Building Bazley's bound for ¹Ag, ³Bu and ¹Bu in Li₂H₂⁶⁺ (R × 5R/4 rectangle, R = 1.25 bohr)

Two electrons move in the continuum around fixed nuclei: Li(1), H(1), Li(2) and H(2) go round a rectangle, whose side Li(1)–H(1) is R and whose side H(1)–Li(2) is 5R/4, where R = 1.25. In atomic units Ĥ = h₁ + h₂ + 1/r₁₂, with h = −∇²/2 − 3/r_Li(1) − 1/r_H(1) − 3/r_Li(2) − 1/r_H(2). Energies omit the nuclear repulsion, 2·3/1.25 + 2·3/1.5625 + 1/2.001 + 9/2.001 ≈ 13.638. The point group is C2h, with Li(1) at (1.00, 0, 0), H(1) at (0.22, 0.98, 0), Li(2) at (−1.00, 0, 0) and H(2) at (−0.22, −0.98, 0). In each of the sectors ¹Ag (totally symmetric), ³Bu (transforming like x) and ¹Bu, the levels are E₀ ≤ E₁ ≤ …, with each multiplet counted once. Which configurations carry the lower bound on E₀?

Bounds are rounded outwards (lower ones down, upper ones up). Gaps and percentages come from the printed numbers.

The states of h below −1.58 are counted by the eigenvalues above 1 of its Birman–Schwinger kernel. Expanding that in 2024 Sturmians, with a bound on the rest, shows that eigenvalue number 28 is at most 0.981, so there are only 27: 9×ag + 9×bu + 5×au + 4×bg. Gaussian orbitals |i⟩ approximate those, and 3×bu + au + 3×ag + bg more, marked °, allow for correlation. Bounds on their residuals prove h ≥ Σ eᵢ|i⟩⟨i| − 1.58(1 − P), where P projects on all 35. These are the main ones used below, with their radius about the centre of charge, their mean inverse distance from each kind of centre (which shows where they sit) and their e:

orbital | √⟨r²⟩ | ⟨1/r_Li(1)⟩ | ⟨1/r_H(1)⟩ | e
1ag | 1.06 | 1.66 | 0.78 | −7.638
1bu | 1.12 | 1.80 | 0.73 | −7.368
2ag | 1.15 | 1.05 | 0.99 | −4.634
2bu | 1.29 | 0.75 | 1.08 | −4.564
3ag | 1.7 | 0.71 | 0.73 | −3.420
4ag | 1.8 | 0.68 | 0.60 | −3.276
3bu | 2.2 | 0.67 | 0.49 | −2.986
6ag | 2.5 | 0.55 | 0.47 | −2.282
7ag | 3.2 | 0.40 | 0.43 | −1.932
9bu | 3.7 | 0.38 | 0.32 | −1.705
11ag° | 2.2 | 1.35 | 0.57 | −0.789
12bu° | 2.3 | 1.35 | 0.57 | −0.439

Without repulsion a configuration has its bare energy, the sum of its e. A state with an electron outside P is only known to lie above −7.638 − 1.58 = −9.218, a ceiling on every bound from these orbitals. Bazley's projection restores part of the repulsion: by Cauchy–Schwarz, 1/r₁₂ is at least the operator that is (Q r₁₂ Q)⁻¹ on a set Q of configurations and 0 elsewhere, so that replacement lowers every level. A bound is set either by an eigenvalue of the matrix inside Q or by something left outside. Q starts from the lowest configuration. Each later step adds the lowest one outside if that holds the bound down, and otherwise the one that gains most at that step. The first few give a certificate: with their bare energies D on a diagonal and a rounded matrix M ≥ Q r₁₂ Q, completing squares in D + M⁻¹ − x leaves as many negative ones as there are eigenvalues below x. That is done with the exact M⁻¹ and shown rounded, without terms under 0.0005, and rounding M and x can leave it a little below the table's row for the same configurations. The conclusions use each table's last row, and not these short certificates.

¹Ag has 12·13/2 (ag⊗ag) + 12·13/2 (bu⊗bu) + 6·7/2 (au⊗au) + 5·6/2 (bg⊗bg) = 192 configurations. From above, 256 correlated Gaussians give −14.5178, which leaves 0.7582 to recover from bare (1ag)².

added to Q | its bare energy | bound set by | E₀ ≥ | recovered
(1ag)² | −7.638 − 7.638 = −15.276 | (1bu)² | −14.736 | 71.2%
(1bu)² | −7.368 − 7.368 = −14.736 | Q's matrix | −14.566 | 93.6%
1ag 3ag | −7.638 − 3.420 = −11.058 | Q's matrix | −14.561 | 94.3%
1ag 4ag | −7.638 − 3.276 = −10.914 | Q's matrix | −14.557 | 94.8%
1ag 2ag | −7.638 − 4.634 = −12.272 | Q's matrix | −14.553 | 95.4%
1ag 11ag° | −7.638 − 0.789 = −8.427 | Q's matrix | −14.550 | 95.8%
1ag 7ag | −7.638 − 1.932 = −9.570 | Q's matrix | −14.547 | 96.1%
all 192 |  | Q's matrix | −14.537 | 97.5%

For the first three, with x = −14.562:

rows of M | rows of M⁻¹, to four decimals | diagonal of D + M⁻¹ − x
1.327  −0.606  −0.160 | 0.9509  0.4152  0.0642 | 0.2369
−0.606  1.375  0.083 | 0.4152  0.9106  −0.0050 | 0.7366
−0.160  0.083  1.832 | 0.0642  −0.0050  0.5517 | 4.0557

The quadratic form is about 4.056(v₃ + 0.016v₁ − 0.001v₂)² + 0.737(v₂ + 0.564v₁)² + 0.0018v₁². Outside Q nothing is below 1ag 2ag at −12.272, so E₀ ≥ −14.562, against the table's −14.561.

³Bu has 12·12 (ag⊗bu) + 6·5 (au⊗bg) = 174 configurations. From above, 256 correlated Gaussians give −14.4551, which leaves 0.5509 to recover from bare 1ag 1bu.

added to Q | its bare energy | bound set by | E₀ ≥ | recovered
1ag 1bu | −7.638 − 7.368 = −15.006 | Q's matrix | −14.496 | 92.6%
1bu 2ag | −7.368 − 4.634 = −12.002 | Q's matrix | −14.486 | 94.4%
1bu 3ag | −7.368 − 3.420 = −10.788 | Q's matrix | −14.482 | 95.1%
1bu 4ag | −7.368 − 3.276 = −10.644 | Q's matrix | −14.480 | 95.5%
1ag 3bu | −7.638 − 2.986 = −10.624 | Q's matrix | −14.478 | 95.8%
1ag 12bu° | −7.638 − 0.439 = −8.077 | Q's matrix | −14.477 | 96.0%
1ag 9bu | −7.638 − 1.705 = −9.343 | Q's matrix | −14.476 | 96.2%
all 174 |  | Q's matrix | −14.469 | 97.5%

For the first three, with x = −14.483:

rows of M | rows of M⁻¹, to four decimals | diagonal of D + M⁻¹ − x
1.960  −0.280  −0.166 | 0.5279  0.0952  0.0486 | 0.0049
−0.280  1.584  −0.060 | 0.0952  0.6492  0.0285 | 3.1302
−0.166  −0.060  1.919 | 0.0486  0.0285  0.5262 | 4.2212

The quadratic form is about 4.221(v₃ + 0.012v₁ + 0.007v₂)² + 3.130(v₂ + 0.030v₁)² + 0.0015v₁². Outside Q nothing is below 1ag 2bu at −12.202, so E₀ ≥ −14.483, against the table's −14.482.

¹Bu has 12·12 (ag⊗bu) + 6·5 (au⊗bg) = 174 configurations. From above, 256 correlated Gaussians give −13.3237, which leaves 1.6823 to recover from bare 1ag 1bu.

added to Q | its bare energy | bound set by | E₀ ≥ | recovered
1ag 1bu | −7.638 − 7.368 = −15.006 | Q's matrix | −13.668 | 79.5%
1bu 2ag | −7.368 − 4.634 = −12.002 | Q's matrix | −13.626 | 82.0%
1ag 3bu | −7.638 − 2.986 = −10.624 | Q's matrix | −13.612 | 82.9%
1bu 6ag | −7.368 − 2.282 = −9.650 | Q's matrix | −13.604 | 83.3%
1bu 11ag° | −7.368 − 0.789 = −8.157 | Q's matrix | −13.595 | 83.9%
1ag 12bu° | −7.638 − 0.439 = −8.077 | Q's matrix | −13.581 | 84.7%
1bu 4ag | −7.368 − 3.276 = −10.644 | Q's matrix | −13.570 | 85.4%
all 174 |  | Q's matrix | −13.474 | 91.1%

For the first three, with x = −13.614:

rows of M | rows of M⁻¹, to four decimals | diagonal of D + M⁻¹ − x
0.748  −0.212  −0.146 | 1.4141  0.2138  0.0851 | 0.0221
−0.212  1.371  0.079 | 0.2138  0.7632  −0.0131 | 2.3752
−0.146  0.079  2.227 | 0.0851  −0.0131  0.4551 | 3.4451

The quadratic form is about 3.445(v₃ + 0.025v₁ − 0.004v₂)² + 2.375(v₂ + 0.090v₁)² + 0.0007v₁². Outside Q nothing is below 1ag 2bu at −12.202, so E₀ ≥ −13.614, against the table's −13.612.

Taking out of the full Q every configuration with an orbital of one symmetry lowers the bounds by:

orbitals | ¹Ag | ³Bu | ¹Bu
ag | 0.739 (to bare (1ag)²) | 0.537 (to bare 1ag 1bu) | 1.532 (to bare 1ag 1bu)
bu | 0.199 (to bare (1bu)²) | 0.537 (to bare 1ag 1bu) | 1.532 (to bare 1ag 1bu)
au | 0.002 | 0.001 | 0.016
bg | under 0.001 | 0.001 | 0.016

The full bounds took 35 s. In the vector that attains each (uncertified), the slack comes from the projected repulsion and from replacing h by e. Those two parts reach from the unrounded bound up to that vector's own true energy, and so need not add up to the gap to the Gaussians' upper bound. That gap is also given relative to the ionization energy (the ion's ground energy, from a separate trial function, less this level's upper bound: −7.633 + 14.517 = 6.884 for ¹Ag, −7.633 + 14.455 = 6.822 for ³Bu, −7.633 + 13.323 = 5.690 for ¹Bu).

sector | leading weights | true − projected repulsion | ⟨h₁ + h₂⟩ − bare | gap
¹Ag | (1ag)² 0.739, (1bu)² 0.259, 1ag 2ag 0.00041 | 0.6030 − 0.5938 = 0.0092 | 0.0114 | 0.0192 (0.28%)
³Bu | 1ag 1bu 0.998, 1bu 2ag 0.00099, 1bu 3ag 0.00013 | 0.5345 − 0.5322 = 0.0023 | 0.0118 | 0.0139 (0.20%)
¹Bu | 1ag 1bu 0.979, 1bu 2ag 0.013, 1ag 3bu 0.0025 | 1.6131 − 1.4523 = 0.1608 | 0.0142 | 0.1503 (2.6%)